Choosing moments to bound the energy of the anion of cycl[3.3.3]azine in the Pariser–Parr–Pople model

The neutral parent is C₁₂H₉N, with the SMILES C1=CC2=CC=CC3=CC=CC(=C1)N23. Its 13 heavy atoms, numbered in that order, have one π orbital each, and the 15 bonds are 1–2–…–12, 1–12, 3–13, 7–13 and 11–13. The Hamiltonian is H = −t Σ hᵢⱼ + Σ εᵢnᵢ + U Σ nᵢ↑nᵢ↓ + Σ Vᵢⱼ(nᵢ − zᵢ)(nⱼ − zⱼ), where hᵢⱼ = Σσ (c†ᵢσ cⱼσ + h.c.) hops along a bond. Here t = 2.4 eV and U = 11.26 eV. The site energy εᵢ is −10 eV on nitrogen 13, and 0 elsewhere. The core charge zᵢ is 2 on atom 13, and 1 elsewhere. The geometry is idealized as flat, with bonds of 1.4 Å and regular rings. The last sum has each pair of atoms once. At r Å apart, Vᵢⱼ is Ohno's form U/√(1 + (Ur/14.4)²) rounded to 0.01 eV, which at the shortest distances gives 7.59 eV at 1.40 Å, 5.25 eV at 2.425 Å and 4.68 eV at 2.80 Å.

E₀ is the lowest energy of this finite lattice model with 15 π electrons. Which of nine families of constraints raise a lower bound on it most?

Bounds are rounded outwards (lower ones down, upper ones up), and in the table of candidates, shares between 1.5% and 2% are rounded down. Unless stated otherwise, gaps and percentages come from the printed numbers.

The Hückel levels are −11.637, −4.275, −4.157 (twice), −2.400 (twice), 0, 0.780, 2.400 (twice), 4.157 (twice) and 5.132 eV, so 15 free electrons leave an open shell, with one in the orbital at 0.780 eV, at a total of −57.27 eV. With the interaction, the best determinant found gives E₀ ≤ −27.495 eV, and a matrix-product state of bond dimension 200 gives E₀ ≤ −29.285 eV. Their difference, 1.790 eV, serves as the correlation energy.

A ground state chosen with total Sᶻ = ½ makes the matrix ⟨A†B⟩ positive semidefinite for A, B in any list of operators, and has ⟨A†(Σnᵢ − 15)⟩ = ⟨A†(Sᶻ − ½)⟩ = 0, so the least ⟨H⟩ under these conditions is a lower bound. The first list has 1, cᵢσ, nᵢ, nᵢ↑nᵢ↓, cᵢ↑cᵢ↓, the spins Sᵢ and their adjoints. Averaging over the six permutations of the atoms that preserve H leaves 218 unknown moments, and the bound is −39.419 eV. No state has the optimal moments found. They make atom 2 empty, single and double with probabilities p₀ = 0.000, p₁ = 0.907 and p₂ = 0.093, for which Cauchy–Schwarz limits √(⟨h₁₂⟩² + ⟨h₂₃⟩²) to √(8p₁)(√p₀ + √p₂) = 0.82, yet they have √(1.242² + 1.162²) = 1.70.

At atom 3 the equations of motion are
  [c₃↑, H] = −2.4c₂↑ − 2.4c₄↑ − 2.4c₁₃↑ + 11.26n₃↓c₃↑ + φc₃↑,
  [n₃↓c₃↑, H] = 11.26n₃↓c₃↑ + φn₃↓c₃↑ − 2.4(n₃↓c₂↑ − S⁻₃c₂↓ + c†₂↓c₃↑c₃↓) − 2.4(n₃↓c₄↑ − S⁻₃c₄↓ + c†₄↓c₃↑c₃↓) − 2.4(n₃↓c₁₃↑ − S⁻₃c₁₃↓ + c†₁₃↓c₃↑c₃↓),
where φ = 7.59(n₂ − 1) + 7.59(n₄ − 1) + 7.59(n₁₃ − 2) + 5.25(n₁ − 1) + … is the potential of the other atoms.
They suggest some of these nine candidates, each taken together with adjoints, spin-rotated images and i ↔ j:
- Hubbard operators: nᵢ↓cᵢ↑ on the 13 atoms
- bond hops: c†ᵢσ cⱼσ′ on the 15 bonds
- spin-dressed electrons: Sᶻᵢcⱼ↑ + S⁻ᵢcⱼ↓ on the 15 bonds
- pair-dressed holes: c†ⱼ↓cᵢ↑cᵢ↓ on the 15 bonds
- spin twists: Sᵢ×Sⱼ on the 15 bonds
- distant spin dressings: Sᶻᵢcₖ↑ + S⁻ᵢcₖ↓ on the 21 pairs i, k two bonds apart
- distant hops: c†ᵢσ cₖσ′ on the 21 pairs i, k two bonds apart
- three-site density matrices: ρ ⪰ 0 on the 21 connected triples
- stationarity conditions: ⟨[H, A†B]⟩ = 0, true of any eigenstate, for A and B of the form cᵢ↑ or nᵢ↓cᵢ↑

Each round tries every candidate left. The table gives the share of the remaining gap that it closes, and the best is kept. A row ends when its family is kept. We stop after three rounds. Figures for sets whose bounds aren't printed use unrounded values.

candidate | round 1 | round 2 | round 3
Hubbard operators | 35% | 10% | 1.6%
bond hops | 66%
spin-dressed electrons | 0.1% | 17% | 10%
pair-dressed holes | 16% | 8% | 5%
spin twists | 0% | 0.1% | 0.1%
distant spin dressings | 0.1% | 5% | 1.5%
distant hops | 4% | 42%
three-site density matrices | 50% | 15% | 7%
stationarity conditions | 0% | 0.2% | 1.7%

round | added | moments | largest block | seconds for the kept set | E₀ ≥ | gap/correlation energy
1 | bond hops | 668 | 55 | 3.9 | −32.693 | 190%
2 | distant hops | 1804 | 97 | 38 | −31.246 | 110%
3 | spin-dressed electrons | 1998 | 97 | 32 | −31.052 | 99%

The distant hops work together with the bond hops: they raise the bound by 0.437 eV in round 1, but by 1.447 eV in round 2. Once the bond hops are in, the gain from three-site density matrices falls from 5.086 eV to 0.502 eV. Leaving one family out of the final set multiplies its gap by 5.5 (bond hops), 1.60 (distant hops) and 1.11 (spin-dressed electrons).

Here are some uncertified moments of the optima found, beside the symmetry-averaged trial state's. Some spin correlations are left out.

moment | round 1 | round 2 | round 3 | trial state
⟨n₁⟩ | 1.104 | 1.102 | 1.101 | 1.087
⟨n₂⟩ | 1.148 | 1.154 | 1.153 | 1.163
⟨n₃⟩ | 1.143 | 1.138 | 1.134 | 1.091
⟨n₁₃⟩ | 1.371 | 1.357 | 1.381 | 1.492
⟨n₁↑n₁↓⟩ | 0.226 | 0.224 | 0.227 | 0.246
⟨n₂↑n₂↓⟩ | 0.240 | 0.243 | 0.247 | 0.292
⟨n₃↑n₃↓⟩ | 0.256 | 0.263 | 0.264 | 0.266
⟨n₁₃↑n₁₃↓⟩ | 0.409 | 0.404 | 0.426 | 0.517
⟨h₁₂⟩ | 1.202 | 1.185 | 1.183 | 1.209
⟨h₂₃⟩ | 1.079 | 1.042 | 1.051 | 1.130
⟨h₃,₁₃⟩ | 0.925 | 0.886 | 0.848 | 0.685
⟨S₁·S₂⟩ | – | – | −0.223 | −0.194
⟨S₂·S₃⟩ | – | – | −0.176 | −0.166
⟨S₃·S₁₃⟩ | – | – | −0.084 | −0.037

The mean occupations per one-electron orbital, each rounded on its own, are:

level | round 1 | round 2 | round 3 | trial state
−11.637 | 1.835 | 1.808 | 1.817 | 1.841
−4.275 | 1.951 | 1.937 | 1.934 | 1.945
−4.157 | 1.992 | 1.945 | 1.965 | 1.979
−2.400 | 1.960 | 1.989 | 1.938 | 1.957
0.000 | 2.000 | 1.746 | 1.796 | 1.867
0.780 | 0.611 | 0.728 | 0.814 | 1.101
2.400 | 0.295 | 0.402 | 0.348 | 0.121
4.157 | 0.007 | 0.010 | 0.025 | 0.041
5.132 | 0.096 | 0.087 | 0.087 | 0.051

With the multipliers checked in interval arithmetic, the families kept give −31.052 ≤ E₀ ≤ −29.285 eV.